Two-mode Dicke model of 10 + 50 qubits

Qubits with Pauli matrices X, Y, Z form groups of N = 10 and 50, and Σₛ sums over group s. They couple to two untruncated modes through q = a + a†, q′ = b + b† and yₛ = ΣₛXᵢ/√Nₛ. In units of a's quantum,
H = a†a + 4b†b + 0.75Σ₁Zᵢ + Σ₂Zᵢ + 0.2qy₁ + 0.4qy₂ − 0.3q′y₁ + 0.6q′y₂.
Enclose the ground energy E over all spin sectors, and ⟨q²⟩.

Bounds and percentage ranges are rounded outwards (lower ends down, upper ends up), and product states' energies are rounded up. Gaps and percentage errors come from the printed numbers.

With |A|² = A†A, a†a = |a − a†|²/4 + q²/4 − 1/2, so the commuting coordinates x = (q, q′, y₁, y₂) have the potential xᵀKx/4, with K = [1, 0, 0.4, 0.8; 0, 4, −0.6, 1.2; 0.4, −0.6, 0, 0; 0.8, 1.2, 0, 0]. The qubits' splittings are Δ = 1.5, 2. If each group were an oscillator (Holstein–Primakoff), the squared frequencies would be the eigenvalues of diag(1, 4, 1.5, 2)(K + diag(0, 0, 1.5, 2)), so z⁴ − 23.25z³ + 116.05z² − 176.6z + 59.0592 = 0 and z ≈ 0.462, 2.00, 3.76, 17.0. The unrounded roots estimate E as (Σ√z − 8.5)/2 − 57.5 ≈ −57.670738. A product state with ⟨X⟩ = 0, 0, and each mode in its best Gaussian state, gives E ≤ −57.50000. Ritz's method on 18480 permutation-symmetric states about it gives E ≤ −57.66994, a gain of C ≈ 0.170.

From below, subtract |A|²/4 for one operator A on each mode and each qubit, as if the ground state were a Gaussian in x.
For a: A = (a − a†) + 0.88q − 0.02q′ + 0.16y₁ + 0.3y₂. Its commutator leaves (0.88 − 1)/2 = −0.06.
For b: A = 2(b − b†) − 0.04q + 1.97q′ − 0.22y₁ + 0.42y₂. Its commutator leaves (3.94 − 4)/2 = −0.03.
For a qubit of group 1: A = −icY + 1.23(X − y₁/√10) + (0.2q − 0.14q′ + 1.19y₁ + 0.02y₂)/√10. Its own X has the weight 1.23 + (1.19 − 1.23)/10 = 1.226, so c = 1.5/1.226 ≈ 1.223491 makes the commutator supply 0.75Z. In the sum over the group, Σ(X − y/√N)² = N − y² and its cross terms cancel, so the group costs 10(c² + 1.23²)/4 ≤ 7.52458.
For a qubit of group 2: A = −icY + 1.42(X − y₂/√50) + (0.42q + 0.29q′ + 0.02y₁ + 1.32y₂)/√50. Its own X has the weight 1.42 + (1.32 − 1.42)/50 = 1.418, so c = 2/1.418 ≈ 1.4104372, and the cost is 50(c² + 1.42²)/4 ≤ 50.07167.
Let W's rows be the linear forms in x that end each A. What is left of K is
K + diag(0, 0, 1.23², 1.42²) − WᵀW = [0.0076, 0.0026, 0.004, −0.0056; 0.0026, 0.015, −0.0026, −0.0014; 0.004, −0.0026, 0.0224, −0.0058; −0.0056, −0.0014, −0.0058, 0.0072].
That is positive semidefinite, with the nonzero pivots 0.0076, 0.014, 0.019, 0.0027, so E ≥ −0.06 − 0.03 − 7.52458 − 50.07167 = −57.68625.

With more digits, and with parts of W left out:
restriction | lower bound | gap/C | time
no x in the modes' A (adiabatic) | −60.001 | 14 | 20 ms
W diagonal | −58.941 | 7.5 | 20 ms
no q or q′ in the qubits' A | −57.859 | 1.1 | 20 ms
no y in the modes' A | −57.886 | 1.3 | 20 ms
no restriction | −57.67019 | 0.0015 | 20 ms
The oscillator estimate is too low by 0.32% to 0.47% of C.

Re-optimized squares give H + 0.01q² ≥ −57.6573 and H − 0.01q² ≥ −57.68355. Subtracting E ≤ −57.66994 and dividing shows 1.264 ≤ ⟨q²⟩ ≤ 1.361 in the ground state, where a's vacuum has 1.

With one thing changed, and C taken afresh in each row:
change | product state's ⟨X⟩ | its energy | oscillator estimate | E | gap/C
mode–qubit couplings × 0.25 | 0, 0 | −57.5000000 | −57.5091785 | [−57.5091792, −57.5091769] | 2.5e-4
× 0.5 | 0, 0 | −57.5000000 | −57.5376424 | [−57.5376231, −57.5376147] | 2.2e-4
× 0.75 | 0, 0 | −57.500000 | −57.588714 | [−57.588589, −57.588542] | 5.3e-4
× 1.5 | 0.353, 0.522 | −58.152 | unstable | [−58.654, −58.465] | 0.60
× 2 | 0.783, 0.881 | −72.980 | unstable | [−73.365, −73.096] | 2.3
each N × 4 | 0, 0 | −230.000000 | −230.170738 | [−230.170600, −230.170536] | 3.8e-4
each N × 20 | 0, 0 | −1150.000000 | −1150.170738 | [−1150.170736, −1150.170697] | 2.3e-4